A bulk donor with uniaxial chiral spin–orbit coupling, in a Zeeman field

In effective atomic units, H = ½p² + 1.5(σ_xp_x + σ_yp_y) + σ_zp_z − ½σ_z − 1/r, with Pauli matrices σ. Enclose E, the lowest level with J_z = L_z + σ_z/2 = 1/2, in the 3D continuum.

Bounds, including intermediate ones, are rounded outwards (lower ones down, upper ones up). Gaps and percentages come from the printed numbers.

Without the attraction, H₀ has the lowest band ½p² − √((1.5p_x)² + (1.5p_y)² + (p_z − 0.5)²). At its minimum the spin makes an angle with the field whose cosine is 0.4, and the energy is E₀ = −1.5²/2 − 0.5²/2.5 = −1.225.

Absorbing the coupling into a matrix gauge field costs at most (1 + 2.25 + 2.25)/2, so the diamagnetic inequality gives E ≥ −0.5 − 2.75 − 0.5 = −3.75. Giving 0.2p² to the attraction puts its lowest level in this sector, n = 1, at −0.5/0.4. Then the band of H₀ − 0.2p² starts at −1.5²/1.2 − 0.6·0.5²/2.5 = −1.935. Together, E ≥ −3.185. From above, the trial function e^(−λr) with nℓ, m, spin = 1s, 0, ↑ has ⟨H⟩ = 0.5λ² − λ − 0.5, and λ = 1 gives E ≤ −1.

To prove E ≥ ε, show that H − ε has no negative eigenvalue. For a share t of the kinetic energy, write H − ε = [t(p² + λ²)/2 − 1/r] + W. The bracket is diagonal in the Sturmians, which are Coulomb functions with the common exponent λ and ⟨1/r⟩ = 1, here times i^ℓ. Its entries are tλn − 1, with n = radial nodes + ℓ + 1, so only the first few are negative. If W ≥ 0, then W ≥ WP(PWP)⁻¹PW for any projector P (Aronszajn), and with P on a few Sturmians that leaves a finite matrix. For one function φ, with w = ⟨s, Wφ⟩ on each Sturmian s, the determinant changes sign, so that one negative eigenvalue is lifted, if ⟨φ, Wφ⟩ + Σw²/(tλn − 1) < 0. Sturmians left out of a table have w = 0.

Take t = 0.34, λ = 2.2 and ε = −2.63. Then the band of H₀ − 0.17p² starts at −1.5²/1.32 − 0.66·0.5²/2.5 ≥ −1.77055. That is at least ε + tλ²/2 = −1.8072, so W ≥ 0. For the single Sturmian φ with nℓ, m, spin = 1s, 0, ↑,
  Wφ = [1.452/r + 0.21 + 1.5(σ_xp_x + σ_yp_y) + σ_zp_z − ½σ_z]φ.
The table has each operator's element between s and φ at λ = 1. By scaling, w is their sum with the weights 0.21/2.2 ≈ 0.095455, 1.5, 1 and −0.5/2.2 ≈ −0.22727, plus 1.452 for s = φ.
s (nℓ, m, spin) | overlap | σ_xp_x + σ_yp_y | σ_zp_z | σ_z | w | tλn − 1 | w²/(tλn − 1)
1s, 0, ↑ | 1 | 0 | 0 | 1 | 1.320 | −0.252 | −6.914
2s, 0, ↑ | −√2/2 | 0 | 0 | −√2/2 | 0.09321 | 0.496 | 0.01752
2p, 1, ↓ | 0 | −1 | 0 | 0 | −1.500 | 0.496 | 4.536
2p, 0, ↑ | 0 | 0 | √2/2 | 0 | 0.7071 | 0.496 | 1.008
The last column and ⟨φ, Wφ⟩ = 1.320 add up to −0.032 < 0. That lifts the bracket's only negative entry, so E ≥ −2.63.

A mixture φ = Σ c·s does better, at t = 0.3, λ = 2 and ε = −2.36. Then the band of H₀ − 0.15p² starts at −1.5²/1.4 − 0.7·0.5²/2.5 = −587/350. That covers ε + tλ²/2 = −1.76. With ⟨X⟩ for ⟨s, Xφ⟩ at λ = 2,
  w = ⟨s, Wφ⟩ = 1.4·n·c + 0.36⟨1⟩ + 1.5⟨σ_xp_x + σ_yp_y⟩ + ⟨σ_zp_z⟩ − 0.5⟨σ_z⟩.
s (nℓ, m, spin) | c | ⟨1⟩ | ⟨σ_xp_x + σ_yp_y⟩ | ⟨σ_zp_z⟩ | ⟨σ_z⟩ | w | tλn − 1 | w²/(tλn − 1)
1s, 0, ↑ | 15 | 7.500 | −6.000 | −2.828 | 7.500 | 8.122 | −0.4 | −164.9
2s, 0, ↑ | 0 | −4.691 | 0 | 0 | −4.691 | 0.6567 | 0.2 | 2.156
2p, 1, ↓ | 6 | 6.0000 | −15.577 | 0 | −6.0000 | −1.406 | 0.2 | 9.884
2p, 0, ↑ | −4 | −4.00000 | 0 | 11.0149 | −4.00000 | 0.3749 | 0.2 | 0.70
3s, 0, ↑ | −1 | −1.500 | 3.464 | 1.633 | −1.500 | 2.839 | 0.8 | 10.07
3p, 1, ↓ | 0 | −3.000 | 0 | 0 | 3.000 | −2.580 | 0.8 | 8.321
3p, 0, ↑ | 0 | 2.000 | 0 | 0 | 2.000 | −0.2800 | 0.8 | 0.098
3d, 1, ↓ | 0 | 0 | 5.657 | −6.000 | 0 | 2.486 | 0.8 | 7.725
3d, 0, ↑ | 0 | 0 | 4.899 | −4.619 | 0 | 2.730 | 0.8 | 9.316
4s, 0, ↑ | 0 | 0.8660 | 0 | 0 | 0.8660 | −0.1212 | 1.4 | 0.010
4p, 1, ↓ | 0 | 0 | 1.826 | 0 | 0 | 2.739 | 1.4 | 5.359
4p, 0, ↑ | 0 | 0 | 0 | −1.291 | 0 | −1.291 | 1.4 | 1.190
Here Σ cw = 109.1 and the last column sums to −110.1. Their total is negative, so E ≥ −2.36.

Now P takes all Sturmians with n ≤ N. The upper bound is Rayleigh–Ritz's in the same shells, with its own λ, and both are checked in interval arithmetic.
N | functions | λ | t | lower | upper | gap/binding | seconds, given λ
1 | 1 | 2.3 | 0.33 | −2.62 | −1.0 | 1.6 | 0.009
2 | 4 | 2.1 | 0.3 | −2.353 | −2.13 | 0.22 | 0.009
3 | 9 | 2.1 | 0.287 | −2.283 | −2.213 | 0.068 | 0.01
5 | 25 | 2.1 | 0.28 | −2.2580 | −2.2548 | 0.0031 | 0.01
7 | 49 | 2.1 | 0.28 | −2.256826 | −2.256705 | 1.2e-4 | 0.01
10 | 100 | 2.1 | 0.28 | −2.25678174 | −2.25678101 | 7.1e-7 | 0.02
The binding energy obeys 1.03178101 ≤ E₀ − E ≤ 1.03178174, and relative gaps use its lower end. The earlier lower bounds fall short of the best upper one by 145% (diamagnetic inequality), 90% (shared kinetic energy), 36% (one-function projection) and 10% (mixture).

Perturbation theory from −1/2 adds −0.5 at first order, and −2.75 (ℓ = 1) at second order. Its total, −3.75, is below the best lower bound by 145% of the binding energy.

Keeping only the lowest angular momenta, at N = 7 and the same λ, with t searched afresh:
max ℓ | its weight in ψ at N = 10 (uncertified) | lower | upper
0 | 0.6345 | −2.62 | −0.9
1 | 0.3373 | −2.301 | −2.220
2 | 0.0196 | −2.2664 | −2.240
3 | 0.0082 | −2.25775 | −2.25588
4 | 3.6e-4 | −2.25694 | −2.25640

The best Ritz function's moments (uncertified), with the first trial's in brackets, are ⟨1/r⟩ ≈ 1.56 (1.00), ⟨r⟩ ≈ 0.906 (1.50), ⟨σ_xp_x + σ_yp_y⟩ ≈ −1.37 (0), ⟨σ_zp_z⟩ ≈ −0.408 (0) and ⟨σ_z⟩ ≈ 0.499 (1.00).

Other levels, bounded the same way:
sector | level | lower | upper | level − E ≥ | ≤
J_z = −1/2 | 1 | −2.0392 | −2.0391 | 0.2175 | 0.2177
J_z = 3/2 | 1 | −1.7306 | −1.7305 | 0.5261 | 0.5263
J_z = −3/2 | 1 | −1.6647 | −1.6646 | 0.5920 | 0.5922

The sector's lowest level of H + gσ_z is concave in g, and its slope is the mean ⟨σ_z⟩. So the chords between lower bounds at ±g and E ≤ −2.25678101 enclose that mean.
g | lower at g | lower at −g | mean ≥ | ≤
0.1 | −2.20916907 | −2.30892263 | 0.476 | 0.522
0.01 | −2.25181061 | −2.26179814 | 0.4970 | 0.5018
0.002 | −2.25578388 | −2.25778141 | 0.4985 | 0.5002